Density-matrix bounds for the hydroperoxide ion (HOO⁻) as the O1–O2 bond stretches, (10e, 7o)

The model geometry is Cs, with these bond lengths in Å: O1–O2 1.49; O1–H 0.96. Angle: H–O1–O2 99°. From there O1–O2 is set to r = 1.3, 1.49, 1.8, 2.2 and 2.5 Å, the pieces moving rigidly. At each point H is the Coulomb Hamiltonian of 10 electrons in the 7 natural orbitals of a ¹A′ CASSCF/cc-pVDZ solution, with 4 inner orbitals (4 a′) kept full. This finite model is defined by its integrals in double precision, and its lower bounds say nothing about the continuum.

Orbitals at 1.49 Å (Cs labels; main atomic weights):
1 (a″): π(O1–O2); O1 2p 63%, O2 2p 37%
2 (a″): π*(O1–O2); O2 2p 62%, O1 2p 37%
3 (a′): on O2; O2 2s 87%, O1 2p 8%
4 (a′): σ(O1–H); O1 2p 63%, H 1s 32%
5 (a′): σ(O1–O2); O1 2p 55%, O2 2p 40%
6 (a′): σ*(O1–O2); O2 2p 56%, O1 2p 31%
7 (a′): σ*(O1–H); H 1s 58%, O1 2p 26%

E(r) is H's lowest singlet eigenvalue, in millihartree (mEh) from −150.138 hartree. The correlation energy will mean its depth below the restricted Hartree–Fock solution of H that is reached from Φ, the closed-shell determinant of these orbitals with most weight in that state. How do the lower bounds hold up along this path, and do MP2 or coupled cluster fall below them?

Energy bounds are rounded outwards (lower ones down, upper ones up), and MP2, CCSD and CCSD(T) energies towards E. The bounds' gaps, and the percentages that follow, come from the printed numbers.

⟨H⟩ is linear in the one- and two-electron density matrices (the moments), so its minimum under conditions that every state obeys is a lower bound, here certified in interval arithmetic. The minimizing moments are called the optimum. With annihilators a, occupations n = a†a and their total N, ⟨B†B⟩ ≥ 0 for any linear combination B of monomials aa (D), a†a† (Q) or a†a (G). For aaa (T1) or a†aa (T2), the three-electron terms cancel in ⟨B†B + BB†⟩ ≥ 0. The moments are spin-invariant, and obey the sum rules ⟨X(N − 10)⟩ = ⟨XS_z⟩ = 0 for X = 1 or a†a.

Full CI gives the trial state Ψ (¹A′), which is numerically exact, so the gaps below are the lower bounds' own slack.
r | natural occupations | weight of Φ | correlation energy | E ≤
1.3 Å | 2.00 2.00 2.00 1.97 1.97 0.03 0.03 | 0.97 | 63.2 | −42.130
1.49 Å | 2.00 2.00 2.00 1.97 1.94 0.06 0.03 | 0.96 | 76.1 | −76.303
1.8 Å | 2.00 2.00 2.00 1.97 1.87 0.13 0.03 | 0.92 | 94.7 | −65.818
2.2 Å | 2.00 2.00 2.00 1.97 1.72 0.28 0.03 | 0.85 | 120 | −30.340
2.5 Å | 2.00 2.00 2.00 1.97 1.53 0.47 0.03 | 0.76 | 149 | −11.342

Lower bounds, with each gap as a share of the correlation energy:
r | DQ | DQG | DQG+T1 | DQG+T1+T2
1.3 Å | −142.8 (159%) | −44.22 (3.3%) | −43.177 (1.7%) | −42.175 (0.071%)
1.49 Å | −192.8 (153%) | −78.90 (3.4%) | −77.645 (1.8%) | −76.372 (0.091%)
1.8 Å | −209.3 (152%) | −69.00 (3.4%) | −67.479 (1.8%) | −65.907 (0.094%)
2.2 Å | −245 (179%) | −34.16 (3.2%) | −32.152 (1.5%) | −30.461 (0.10%)
2.5 Å | −271 (174%) | −15.74 (3.0%) | −13.120 (1.2%) | −11.479 (0.092%)
mean seconds | 0.2 | 0.3 | 0.7 | 3.6

Next is the DQG optimum, uncertified. An eigenvalue is the least value of a condition's mean square over B with coefficients of norm 1 (– if above −10⁻⁵).
r | DQG gap | largest difference from Ψ's occupations | T1 eigenvalue | T2 eigenvalue | gap closed by T1
1.3 Å | 2.09 | 0.0019 | −0.0023 | −0.0042 | 50%
1.49 Å | 2.597 | 0.0029 | −0.0028 | −0.0058 | 48%
1.8 Å | 3.182 | 0.0051 | −0.0035 | −0.0069 | 48%
2.2 Å | 3.82 | 0.017 | −0.0081 | −0.010 | 53%
2.5 Å | 4.398 | 0.031 | −0.0089 | −0.011 | 60%

At 1.49 Å, Ψ has the leading weights |2222200⟩ 0.955, |2222020⟩ 0.027, |2220202⟩ 0.0099 (digits are occupations of that point's natural orbitals, in order). The DQG optimum violates T2, for example on orbitals 4 [σ(O1–H)], 5 [σ(O1–O2)], 6 [σ*(O1–O2)] and 7 [σ*(O1–H)]. Take B₁ = a†₄↓a₅↑a₄↑ and B₂ = a†₆↓a₇↑a₄↑ (braces are anticommutators).
rounded mean of | Ψ | DQG
{B₁†, B₁} = n₄↑(1−n₄↓)n₅↑ + (1−n₄↑)n₄↓(1−n₅↑) = n₄↓ − n₄↑n₄↓ + n₄↑n₅↑ − n₄↓n₅↑ | 0.0013 | 0.0011
{B₂†, B₂} = n₄↑(1−n₆↓)n₇↑ + (1−n₄↑)n₆↓(1−n₇↑) | 0.0005 | −0.0004
{B₁†, B₂} = [n₄↑ + (1−n₄↑)]a†₅↑a†₆↓a₇↑a₄↓ = a†₅↑a†₆↓a₇↑a₄↓ | −0.0004 | −0.0020
The last column's −0.0004 for B₂ is already impossible, and the cross term makes it worse. For B = B₁ + B₂, ⟨B†B + BB†⟩ = 0.0011 − 0.0004 − 2×0.0020 = −0.0033, against 0.0010 in Ψ. Alone, this 2×2 block gives E ≥ −78.67, closing 8.9% of the gap.

That optimum also violates T1, for example on orbitals 4 [σ(O1–H)], 5 [σ(O1–O2)], 6 [σ*(O1–O2)] and 7 [σ*(O1–H)]. Take B₁ = a₇↑a₆↑a₅↓ and B₂ = a₇↓a₇↑a₄↑.
rounded mean of | Ψ | DQG
{B₁†, B₁} = n₅↓n₆↑n₇↑ + (1−n₅↓)(1−n₆↑)(1−n₇↑) = 1 − n₅↓ − n₆↑ − n₇↑ + n₅↓n₆↑ + n₅↓n₇↑ + n₆↑n₇↑ | 0.0013 | 0.0008
{B₂†, B₂} = n₄↑n₇↑n₇↓ + (1−n₄↑)(1−n₇↑)(1−n₇↓) | 0.0005 | 0.0003
{B₁†, B₂} = −[n₇↑ + (1−n₇↑)]a†₅↓a†₆↑a₇↓a₄↑ = −a†₅↓a†₆↑a₇↓a₄↑ | 0.0004 | 0.0020
In the last column the cross term's size exceeds the Cauchy–Schwarz limit √(0.0008×0.0003) = 0.0005. For B = B₁ − B₂, ⟨B†B + BB†⟩ = 0.0008 + 0.0003 − 2×0.0020 = −0.0029, against 0.0010 in Ψ. Alone, this 2×2 block gives E ≥ −78.74, closing 6.2% of the gap.

At 2.5 Å, where the DQG gap is largest in mEh, Ψ has the leading weights |2222200⟩ 0.755, |2222020⟩ 0.228, |2220202⟩ 0.0081. The DQG optimum violates T1, for example on orbitals 4 [σ(O1–H)], 5 [σ(O1–O2)] and 7 [σ*(O1–H)]. For B = a₇↓a₅↑a₄↑, {B†, B} = n₄↑n₅↑n₇↓ + (1−n₄↑)(1−n₅↑)(1−n₇↓) = 1 − n₄↑ − n₅↑ − n₇↓ + n₄↑n₅↑ + n₄↑n₇↓ + n₅↑n₇↓ has the rounded mean 0.000 in Ψ, but −0.002 in that optimum. Alone, this inequality gives E ≥ −15.53, closing 4.8% of the gap.

That optimum also violates T2, for example on orbitals 5 [σ(O1–O2)], 6 [σ*(O1–O2)] and 7 [σ*(O1–H)]. Take B₁ = a†₅↓a₆↑a₅↑ and B₂ = a†₇↓a₇↑a₆↑.
rounded mean of | Ψ | DQG
{B₁†, B₁} = n₅↑(1−n₅↓)n₆↑ + (1−n₅↑)n₅↓(1−n₆↑) = n₅↓ − n₅↑n₅↓ + n₅↑n₆↑ − n₅↓n₆↑ | 0.0010 | 0.0024
{B₂†, B₂} = n₆↑n₇↑(1−n₇↓) + (1−n₆↑)(1−n₇↑)n₇↓ | 0.0002 | −0.0006
{B₁†, B₂} = −[n₆↑ + (1−n₆↑)]a†₅↑a†₇↓a₇↑a₅↓ = −a†₅↑a†₇↓a₇↑a₅↓ | −0.0003 | −0.0030
The last column's −0.0006 for B₂ is already impossible, and the cross term makes it worse. For B = B₁ + B₂, ⟨B†B + BB†⟩ = 0.0024 − 0.0006 − 2×0.0030 = −0.0042, against 0.0006 in Ψ. Alone, this 2×2 block gives E ≥ −15.56, closing 4.1% of the gap.

MP2, CCSD (iterated from the CISD amplitudes) and CCSD(T) are floating-point values for the same H, on the restricted Hartree–Fock solution that Φ relaxes to. A value below a lower bound is marked with the first rung that shows it. Unmarked values lie above E.
r | HOMO–LUMO gap (hartree) | MP2 | CCSD | CCSD(T)
1.3 Å | 1.01 | −26.5 | −41.932 | −42.036
1.49 Å | 0.81 | −56.7 | −75.99 | −76.133
1.8 Å | 0.65 | −39.3 | −65.24 | −65.56
2.2 Å | 0.47 | 8.2 | −29.13 | −30.54 < DQG+T1+T2
2.5 Å | 0.36 | 41.6 | −9.71 | −13.9 < DQG+T1
CCSD(T) is below this H's exact energy at 2.2 Å and 2.5 Å, at 2.5 Å by at least −11.479 − (−13.9) = 2.421 mEh (1.6% of the correlation energy).

One point's lower bound and another's upper bound enclose E(2.5 Å) − E(1.49 Å), which the trial energies put at 64.961.
conditions | at least | at most | width over that
DQG | −15.74 − (−76.303) = 60.563 | −11.342 − (−78.90) = 67.558 | 11%
DQG+T1 | −13.120 − (−76.303) = 63.183 | −11.342 − (−77.645) = 66.303 | 4.8%
DQG+T1+T2 | −11.479 − (−76.303) = 64.824 | −11.342 − (−76.372) = 65.03 | 0.32%
DQG proves that 1.49 Å is the lowest of these points in this orbital space, whereas DQ cannot rule out 1.3 Å, 1.8 Å, 2.2 Å or 2.5 Å.